Two protons and two neutrons in the 0f7/2 shell with J = 0 and J = 1 pairing: bounds on the lowest I = 0, T = 0 level

Two protons and two neutrons occupy one j = 7/2 orbit, a finite basis of 16 states, as in the simplest model of ⁴⁴Ti on a ⁴⁰Ca core. In MeV,
H = −n₀ − n₁,
where n_J counts the pairs of angular momentum J = 0, …, 7 (isospin 1 for even J, 0 for odd). Bound E, the lowest of the three levels with total spin I = 0 and isospin T = 0.

After allowing for any numerical error, bounds are rounded outwards (lower ones down, upper ones up), and the certificate's collected terms down. Gaps and percentages come from the printed numbers.

⟨H⟩ depends only on the mean n_J ≥ 0, so minimizing it under any conditions that every state obeys bounds E from below. There are 4·3/2 = 6 pairs, so E ≥ 6·(−1) = −6. Written as a sum over pairs, T² fixes Y = n₀ + n₂ + n₄ + n₆ at T(T + 1)/2 + 3·4·2/8 = 3. Likewise I² fixes X = 2 n₁ + 6 n₂ + 12 n₃ + 20 n₄ + 30 n₅ + 42 n₆ + 56 n₇ at I(I + 1) + 4·2·j(j + 1) = 126. These sum rules give −3.78, at n₀ = 3, n₁ = 7/9 and n₇ = 20/9.

The square of the rank-k multipole operator (k = 2, …, 7) can't be negative. Recoupled into pairs, it is G_k = 4 + 2 Σ R_k(J) n_J ≥ 0, with R_k(J) = −8(−1)^J{7/2 7/2 J; 7/2 7/2 k} (a 6j symbol). The isovector one (k ≥ 1) is G′_k = 12 + 2 (Σ_(J even) − 3 Σ_(J odd)) R_k(J) n_J ≥ 0. The SO(5) quasi-spin Casimir gives n₀ = [(4 − v)(18 − v)/4 + t(t + 1)]/8 at seniority v and reduced isospin t. State counting allows (v, t) = (0, 0) and (4, 0), with n₀ = 9/4 and 0, so n₀ ≤ 9/4.

Of these 14 inequalities the minimum violates four. Each step imposes the violated one that raises the bound most. Bounds come from the unrounded minima.
1. G₃ = 4 − (462 n₀ + 286 n₁ + 22 n₂ − 186 n₃ − 202 n₄ + 6 n₅ + 238 n₆ − 98 n₇)/231 is −2.02 there. Imposing G₃ ≥ 0 gives E ≥ −3.22, at n₀ ≈ 2.11, n₁ ≈ 1.11, n₄ ≈ 0.894 and n₇ ≈ 1.89. In its place, G₅ (which was −2.0) would give −3.51, n₀ ≤ 9/4 would give −3.62 and G₇ (which was −0.79) would give −3.73.
2. G₅ = 4 − (6006 n₀ + 286 n₁ − 3146 n₂ + 78 n₃ + 2678 n₄ − 2178 n₅ + 742 n₆ − 98 n₇)/3003 is −1.1 there. Imposing G₅ ≥ 0 gives E ≥ −3.04, at n₀ = 59/41, n₁ ≈ 1.59, n₄ ≈ 0.978, n₆ ≈ 0.583 and n₇ ≈ 1.41.
Now all 14 hold. For a certificate, subtract the conditions with rounded multipliers, collect terms, and give all 6 pairs the lowest coefficient:
H ≥ H − 0.197 G₃ − 0.173 G₅ − 0.504 (Y − 3) − 0.012 (X − 126)
≥ 1.544 − 0.764 n₀ − 0.764 n₁ − 0.739 n₂ − 0.299 n₃ − 0.762 n₄ − 0.481 n₅ − 0.763 n₆ − 0.762 n₇
≥ 1.544 − 6·0.764 ≥ −3.04.
Leaving out one group at a time, the linear program falls to −3.62 without the odd-rank G_k, and can spare seniority, the G′_k or the even-rank G_k.

Trial states in this sector bound E from above. The one of seniority 0, with n_J ≈ 2.25, 0.25, 0.14, 0.58, 0.25, 0.92, 0.36, 1.25, gives E ≤ −2.49. One of greatest G₂, with n_J ≈ 1.50, 0.83, 1.41, 0.16, 0.09, 0.01, 0.001, 2.00, gives E ≤ −2.33. The best I = 0, T = 0 vector in 72 determinants (20 ms), with n_J ≈ 2.04, 0.62, 0.49, 0.16, 0.42, 0.56, 0.05, 1.65, gives E ≤ −2.662. The best vector's excess of 0.378 MeV over −3.04 comes from the certificate's terms (multiplier times value in the unrounded state), led by 0.283·0.564 for n₅ (42%), 0.465·0.165 for n₃ (20%), 0.173·0.443 for G₅ (20%), 0.197·0.234 for G₃ (12%) and 0.025·0.491 for n₂ (3%). The other 3% is rounding and smaller terms.

For O of the form a†a†a† (T1) or a†a†a (T2), the three-body terms of O†O + OO† ≥ 0 cancel, which leaves 37 matrix conditions on the n_J, of size ≤ 8. Step 2 violates twelve, above all T2 at rank 3/2 and isospin 1/2. That one implies −51 n₀ − 70 n₁ + 130 n₂ + 78 n₃ + 12 n₄ + 144 n₅ − 2 n₆ + 6 n₇ ≥ 0, where step 2 has −166, and this cut alone gives −2.83. With all 37, a minimum (uncertified) has n_J ≈ 2.00, 0.71, 0.52, 0.06, 0.48, 0.52, 0.00, 1.70.
conditions | E ≥ | gap | time
sum rules | −3.78 | 49% | <1 ms
linear program | −3.04 | 16% | 2 ms
+ T1 | −3.04 | 16% | 30 ms
+ T2 | −2.710 | 2.1% | 70 ms
Gaps to the upper bound are shares of the 2.305 MeV of binding below −0.357, the mean energy of all T = 0 states. So −2.710 ≤ E ≤ −2.662 MeV, with the lower bound from the T2 row, whose own certificate isn't printed.

Nearby spins have these numbers of levels, two lower bounds and upper bound.
I | levels | linear program | + T1, T2 | E ≤
0 | 3 | −3.04 | −2.71 | −2.66
2 | 4 | −2.90 | −2.42 | −1.98
3 | 2 | −2.26 | −1.83 | −0.88
4 | 5 | −2.71 | −2.26 | −1.61
5 | 2 | −2.05 | −1.63 | −0.66
6 | 5 | −2.41 | −2.00 | −1.51
7 | 2 | −1.74 | −1.34 | −0.35
8 | 3 | −1.55 | −1.16 | −0.83
The lowest T = 0 level lies at or below −2.66. Run on all 11 possible spins, listed or not, the linear program leaves I = 0, 2 or 4 for it, the least bound among the rest being −2.41 at I = 6. Adding T1 and T2 proves that I = 0, the least bound among the rest being −2.42 at I = 2.